Blume–Emery–Griffiths model on the fcc lattice, with J₁, J₂, K₁, h and D

The infinite fcc lattice consists of the integer points (x, y, z) with x + y + z even, with metric R² = x² + y² + z². Each site has a spin S = 0 or ±1, and H = Σ J SᵢSⱼ + Σ K Sᵢ²Sⱼ² + Σ D Sᵢ² − Σ h Sᵢ, counting each pair once, with couplings labelled by symmetry class.

class | R² | example | pairs per site
1 | 2 | (0,0,0) to (1,1,0) | 6
2 | 4 | (0,0,0) to (2,0,0) | 3

Bound the ground-state energy per site, E₀, for (J₁, J₂, K₁, h, D) = (10, 8, 3, 7, 21), (5, 1, 2, 38, 2), (4, 3, 1, 68, 16), (3, 1, 3, 13, 8), (3, 2, −3, 21, 15), (10, 11, 2, 86, 14) and (3, 1, 2, 12, 2).

With spatial averages M = ⟨S⟩, Q = ⟨S²⟩, C = ⟨SᵢSⱼ⟩ and X = ⟨Sᵢ²Sⱼ²⟩, the energy per site is E = 6J₁C₁ + 3J₂C₂ + 6K₁X₁ − hM + DQ. An inequality that holds in every state of a small cluster can be averaged over all the cluster's symmetry images. That makes it a linear constraint on these moments in any configuration, periodic or not. Below, a, b, c, … are the values on a cluster's sites, in order, and brackets give the classes of their pairs. Each step adds a constraint that the last optimum violates, and minimizes E again. The steps were picked from a wider search, with the final certificate known.

For (10, 8, 3, 7, 21), E = −7M + 21Q + 60C₁ + 24C₂ + 18X₁. Term by term, E ≥ −91 at the moments (M, Q, C₁, C₂, X₁) = (1, 0, −1, −1, 0).
On the site a (0,0,0), the integer N = a has ⟨N⟩ = M and ⟨N²⟩ = Q, so N(N−1) ≥ 0 gives L₁ = −M + Q ≥ 0. It was −1 at the last optimum; now linear programming gives E ≥ −84 at (0, 0, −1, −1, 0).
On (0,0,0), (1,1,0) [in class 1], (a+b)(a+b−1) ≥ 0 gives L₂ = −M + Q + C₁ ≥ 0. It was −1; now E ≥ −77 at (−1, 0, −1, −1, 0).
On the sites of L₂, (a+b)(a+b+1) ≥ 0 gives L₃ = M + Q + C₁ ≥ 0. It was −2; now E ≥ −63 at (0, 1, −1, −1, 0).
On the sites of L₂, ab + a²b² ≥ 0 in all 3² states, so L₄ = C₁ + X₁ ≥ 0. It was −1; now E ≥ −45 at (0, 1, −1, −1, 1).
On the square a (1,−1,0), b (0,0,0), c (2,0,0), d (1,1,0) [ab, ac, bd, cd in class 1; ad, bc in 2], N = a+b+c+d has ⟨N⟩ = 4M and ⟨N²⟩ = 4Q + 8C₁ + 4C₂, so N(N−1) ≥ 0 gives L₅ = −M + Q + 2C₁ + C₂ ≥ 0. It was −2; now E ≥ −37/3 at (−2/3, 1, −1/3, −1, 1/3).
On the sites of L₅, N = a+b+c+d has ⟨N⟩ = 4M and ⟨N²⟩ = 4Q + 8C₁ + 4C₂, so N(N+1) ≥ 0 gives L₆ = M + Q + 2C₁ + C₂ ≥ 0. It was −4/3; now E ≥ −3 at (0, 1, 0, −1, 0).
On the regular tetrahedron a (0,0,0), b (1,1,0), c (1,0,1), d (0,1,1), add these lines, whose means follow the arrows:
  −(a² + b² + c² + d²) → −4Q
  a²b² + a²c² + a²d² + b²c² + b²d² + c²d² → 6X₁
Over 3⁴ states the least sum is −1, so L₇ = 1 − 4Q + 6X₁ ≥ 0. It was −3; now E ≥ −3/4 at (0, 1/4, 0, −1/4, 0).
The certificate is E + 3/4 = 12L₄ + (31/2)L₅ + (17/2)L₆ + (3/4)L₇ + (3/2)X₁, in which no term is negative. From above, a search of periodic cells suggests S = −1 at (0,0,0); S = +1 at (0,0,2); otherwise S = 0, with periods (2,2,0), (2,0,2), (0,2,2) (8-site cell). Per cell SᵢSⱼ sums to 0 over 48 and −6 over 24 pairs, which matches the optimum, so E₀ = −3/4.
Relative to the ordering energy (a uniformly random configuration’s energy minus this one’s), 22 + 3/4 = 91/4, the gap went 397%, 366%, 335%, 274%, 195%, 51%, 9.9%, 0, and dropping one constraint reopens it to 23% (L₄), 79% (L₅), 38% (L₆) or 9.9% (L₇). For general couplings the multipliers are 6J₁ − 6J₂ on L₄, (3J₂ + h)/2 on L₅, (3J₂ − h)/2 on L₆, (3J₂ − D)/4 on L₇ and (3J₂ + 12K₁ + 3D − 12J₁)/2 on X₁. Varying h alone, the proof holds for −24 ≤ h ≤ 24.

For (5, 1, 2, 38, 2), E = −38M + 2Q + 30C₁ + 3C₂ + 12X₁. With L₁ to L₇, E ≥ −30 at (1, 1, 0, 0, 1/2).
On (0,0,0), (2,0,0) [in class 2], (a+b−1)(a+b−2) ≥ 0 gives L₈ = 1 − 3M + Q + C₂ ≥ 0. It was −1; now E ≥ −109/4 at (3/4, 1, −1/4, 1/4, 1/2).
On (0,0,0), (1,1,0), (1,0,1) [all pairs in class 1], −a² − b² − c² + a²b² + a²c² + b²c² ≥ −1 in all 3³ states, so L₉ = 1 − 3Q + 3X₁ ≥ 0. It was −1/2; now E ≥ −101/4 at (3/4, 1, −1/4, 1/4, 2/3).
On the regular tetrahedron a (0,0,0), b (1,1,0), c (1,0,1), d (0,1,1) [all pairs in class 1], N = a+b+c+d has ⟨N⟩ = 4M and ⟨N²⟩ = 4Q + 12C₁, so (N−1)(N−2) ≥ 0 gives L₁₀ = 1 − 6M + 2Q + 6C₁ ≥ 0. It was −3; now E ≥ −133/12 at (5/12, 1/2, 1/12, −1/4, 1/6).
On the sites of L₈, (a+b)(a+b−1) ≥ 0 gives L₁₁ = −M + Q + C₂ ≥ 0. It was −1/6; now E ≥ −11 at (1/2, 1/2, 1/6, 0, 1/6).
On a (1,−1,0), b (0,0,0), c (2,0,0), d (1,1,0), e (1,0,1) [ab, ac, ae, bd, be, cd, ce, de in 1; ad, bc in 2], N = a+b+c+d+e has ⟨N⟩ = 5M and ⟨N²⟩ = 5Q + 16C₁ + 4C₂, so (N−2)(N−3) ≥ 0 gives L₁₂ = 6 − 25M + 5Q + 16C₁ + 4C₂ ≥ 0. It was −4/3; now E ≥ −10 at (1/2, 1/2, 1/6, 1/3, 1/6).
The certificate is E + 10 = (5/4)L₁ + (3/2)L₇ + L₉ + 3L₁₀ + (3/4)L₁₂. Take S = +1 where 2x + z ≡ 0, 1 mod 4; otherwise S = 0 (4-site cell). Per cell SᵢSⱼ sums to 4 over 24 and 4 over 12 pairs, which matches the optimum, so E₀ = −10.
Relative to the ordering energy, 20/3 + 10 = 50/3, the gap went 120%, 104%, 92%, 6.5%, 6.0%, 0, and dropping one constraint reopens it to 2.4% (L₁), 2.6% (L₇), 1.7% (L₉), 23% (L₁₀) or 6.0% (L₁₂). The simpler choice of S = +1 where y ≡ 0 mod 2; otherwise S = 0 (2-site cell) has moments (1/2, 1/2, 1/6, 1/2, 1/6), so the certificate's nonzero term is L₁₂ = 2/3, and it lies (3/4)·(2/3) = 1/2 above the lower bound.

For (4, 3, 1, 68, 16), E = −68M + 16Q + 24C₁ + 9C₂ + 6X₁. With L₁ to L₁₂, E ≥ −24 at (1, 1, 5/8, 1, 2/3).
On the sites of L₂, (a+b−1)(a+b−2) ≥ 0 gives L₁₃ = 1 − 3M + Q + C₁ ≥ 0. It was −3/8; now E ≥ −21 at (7/10, 7/10, 2/5, 2/5, 11/30).
On the sites of L₁₂, N = a+b+c+d+e has ⟨N⟩ = 5M and ⟨N²⟩ = 5Q + 16C₁ + 4C₂, so (N−3)(N−4) ≥ 0 gives L₁₄ = 12 − 35M + 5Q + 16C₁ + 4C₂ ≥ 0. It was −1; now E ≥ −20 at (3/5, 3/5, 13/40, 1/5, 4/15).
On the sites of L₂, −ab + a²b² ≥ 0 in all 3² states, so L₁₅ = −C₁ + X₁ ≥ 0. It was −7/120; now E ≥ −393/20 at (3/5, 3/5, 13/40, 1/5, 13/40).
On the regular octahedron a (1,0,−1), b (1,−1,0), c (0,0,0), d (2,0,0), e (1,1,0), f (1,0,1) [ab, ac, ad, ae, bc, bd, bf, ce, cf, de, df, ef in 1; af, be, cd in 2], N = a+b+c+d+e+f has ⟨N⟩ = 6M and ⟨N²⟩ = 6Q + 24C₁ + 6C₂, so (N−3)(N−4) ≥ 0 gives L₁₆ = 2 − 7M + Q + 4C₁ + C₂ ≥ 0. It was −1/10; now E ≥ −115/6 at (2/3, 2/3, 5/12, 1/3, 5/12).
The certificate is E + 115/6 = (19/3)L₁ + (3/2)L₈ + (2/3)L₁₄ + 6L₁₅ + (29/6)L₁₆. Take S = 0 where 3x + 5y − z ≡ 0, 4 mod 12; otherwise S = +1 (6-site cell). Per cell SᵢSⱼ sums to 15 over 36 and 6 over 18 pairs, which matches the optimum, so E₀ = −115/6.
Relative to the ordering energy, 40/3 + 115/6 = 65/2, the gap went 15%, 5.6%, 2.6%, 1.5%, 0, and dropping one constraint reopens it to 2.9% (L₁), 1.5% (L₈), 1.0% (L₁₄), 1.5% (L₁₅) or 1.5% (L₁₆). As X₁ = 5/12 + (1/6)L₁ − (1/4)L₈ − (1/6)L₁₄ + L₁₅ + (11/12)L₁₆, any configuration within ε of E₀ has 5/12 − (1/4)ε ≤ X₁ ≤ 5/12 + (11/58)ε.

For (3, 1, 3, 13, 8), E = −13M + 8Q + 18C₁ + 3C₂ + 18X₁. With L₁ to L₁₆, E ≥ −5/4 at (1/4, 1/4, 0, 0, 0).
On the sites of L₁₆, N = a+b+c+d+e+f has ⟨N⟩ = 6M and ⟨N²⟩ = 6Q + 24C₁ + 6C₂, so (N−1)(N−2) ≥ 0 gives L₁₇ = 1 − 9M + 3Q + 12C₁ + 3C₂ ≥ 0. It was −1/2; now E ≥ −5/6 at (1/6, 1/6, 0, 0, 0).
The certificate is E + 5/6 = 5L₂ + 3L₄ + (1/2)L₁₁ + (5/6)L₁₇ + 15X₁. Take S = +1 where 3x + 5y − z ≡ 0 mod 12; otherwise S = 0 (6-site cell). Per cell SᵢSⱼ sums to 0 over 36 and 0 over 18 pairs, which matches the optimum, so E₀ = −5/6.
Relative to the ordering energy, 40/3 + 5/6 = 85/6, the gap went 2.9%, 0, and dropping one constraint reopens it to 2.9% (L₄) or 2.9% (L₁₇). Dropping just L₂ or L₁₁ costs nothing. For general couplings the multipliers are D − 3J₂ on L₂, 6J₁ + 3J₂ − 2h + D on L₄, (6J₂ − h + D)/2 on L₁₁, (h − D)/6 on L₁₇ and 6K₁ + 2h − 6J₁ − 3J₂ − D on X₁. Varying J₂ alone, the proof holds for 5/6 ≤ J₂ ≤ 8/3. Below 5/6 the structure is beaten by S = +1 where 2x + z ≡ 0 mod 4; otherwise S = 0 (4-site cell), with moments (1/4, 1/4, 0, 1/6, 0).

For (3, 2, −3, 21, 15), E = −21M + 15Q + 18C₁ + 6C₂ − 18X₁. With L₁ to L₁₇, E ≥ −19 at (1/6, 1/6, 0, 0, 1).
On the sites of L₂, a² + b² − 2a²b² ≥ 0 in all 3² states, so L₁₈ = Q − X₁ ≥ 0. It was −5/6; now E ≥ −13 at (5/12, 1, 1/8, −7/12, 1).
On the sites of L₈, −a − b + ab ≥ −1 in all 3² states, so L₁₉ = 1 − 2M + C₂ ≥ 0. It was −5/12; now E ≥ −99/8 at (5/12, 1, 1/48, −1/6, 1).
On the sites of L₁₆, N = a+b+c+d+e+f has ⟨N⟩ = 6M and ⟨N²⟩ = 6Q + 24C₁ + 6C₂, so (N−2)(N−3) ≥ 0 gives L₂₀ = 1 − 5M + Q + 4C₁ + C₂ ≥ 0. It was −1/6; now E ≥ −12 at (1/3, 1, 0, −1/3, 1).
The certificate is E + 12 = (3/4)L₁₇ + (21/2)L₁₈ + (3/2)L₁₉ + (9/4)L₂₀ + (15/2)(1 − X₁). Take S = −1 where 3x + 5y − z ≡ 0, 4 mod 12; otherwise S = +1 (6-site cell). Per cell SᵢSⱼ sums to 0 over 36 and −6 over 18 pairs, which matches the optimum, so E₀ = −12.
Relative to the ordering energy, 2 + 12 = 14, the gap went 50%, 7.1%, 2.7%, 0, and dropping one constraint reopens it to 4.3% (L₁₇), 50% (L₁₈), 3.6% (L₁₉) or 2.7% (L₂₀). As Q = 1 + L₁₈ − (1 − X₁), and Q ≤ 1 always, any configuration within ε of E₀ has 1 − (2/15)ε ≤ Q ≤ 1.

For (10, 11, 2, 86, 14), E = −86M + 14Q + 60C₁ + 33C₂ + 12X₁. With L₁ to L₂₀, E ≥ −64/3 at (1/3, 2/3, 1/12, −1/3, 1/3).
On (0,0,0), (2,0,0), (1,1,0) [ac, bc in 1; ab in 2], −2a − 2b − c − c² + 2ab + ac + bc + a²c² + b²c² ≥ −2 in all 3³ states, so L₂₁ = 2 − 5M − Q + 2C₁ + 2C₂ + 2X₁ ≥ 0. It was −1/6; now E ≥ −61/3 at (1/3, 2/3, 1/12, −1/3, 5/12).
The certificate is E + 61/3 = 8L₁₁ + (7/3)L₁₇ + L₁₉ + 5L₂₀ + 6L₂₁. Take S = −1 where 3x + 5y − z ≡ 0 mod 12; S = 0 for 4, 8; otherwise S = +1 (6-site cell). Per cell SᵢSⱼ sums to 3 over 36 and −6 over 18 pairs, which matches the optimum, so E₀ = −61/3.
Relative to the ordering energy, 44/3 + 61/3 = 35, the gap went 2.9%, 0, and dropping one constraint reopens it to 7.6% (L₁₁), 3.3% (L₁₇), 0.95% (L₁₉), 2.0% (L₂₀) or 2.9% (L₂₁). The simpler choice of S = +1 where x + y − z ≡ 0 mod 4; otherwise S = 0 (2-site cell) has moments (1/2, 1/2, 1/4, 0, 1/4), so the certificate's nonzero term is L₁₇ = 1, and it lies (7/3)·1 = 7/3 above the lower bound.

For (3, 1, 2, 12, 2), E = −12M + 2Q + 18C₁ + 3C₂ + 12X₁. With L₁ to L₂₁, E ≥ −2 at (1/4, 1/4, 0, 1/6, 0).
The certificate is E + 2 = 3L₄ + (1/2)L₇ + (1/2)L₁₀ + L₁₇ + 6X₁. Take S = +1 where 2x + z ≡ 0 mod 4; otherwise S = 0 (4-site cell). Per cell SᵢSⱼ sums to 0 over 24 and 2 over 12 pairs, which matches the optimum, so E₀ = −2.
Relative to the ordering energy, 20/3 + 2 = 26/3, dropping one constraint reopens the gap to 8.7% (L₄), 1.9% (L₇) or 5.8% (L₁₇). Dropping just L₁₀ costs nothing. For general couplings the multipliers are 6J₁ − 3J₂ − h on L₄, (h − 3D)/12 on L₇, (h − 9J₂)/6 on L₁₀, J₂ on L₁₇ and (6J₂ + 12K₁ + h + 3D − 12J₁)/2 on X₁. Varying h alone, the proof holds for 9 ≤ h ≤ 15.

The searches whose results were kept took 0.8 s.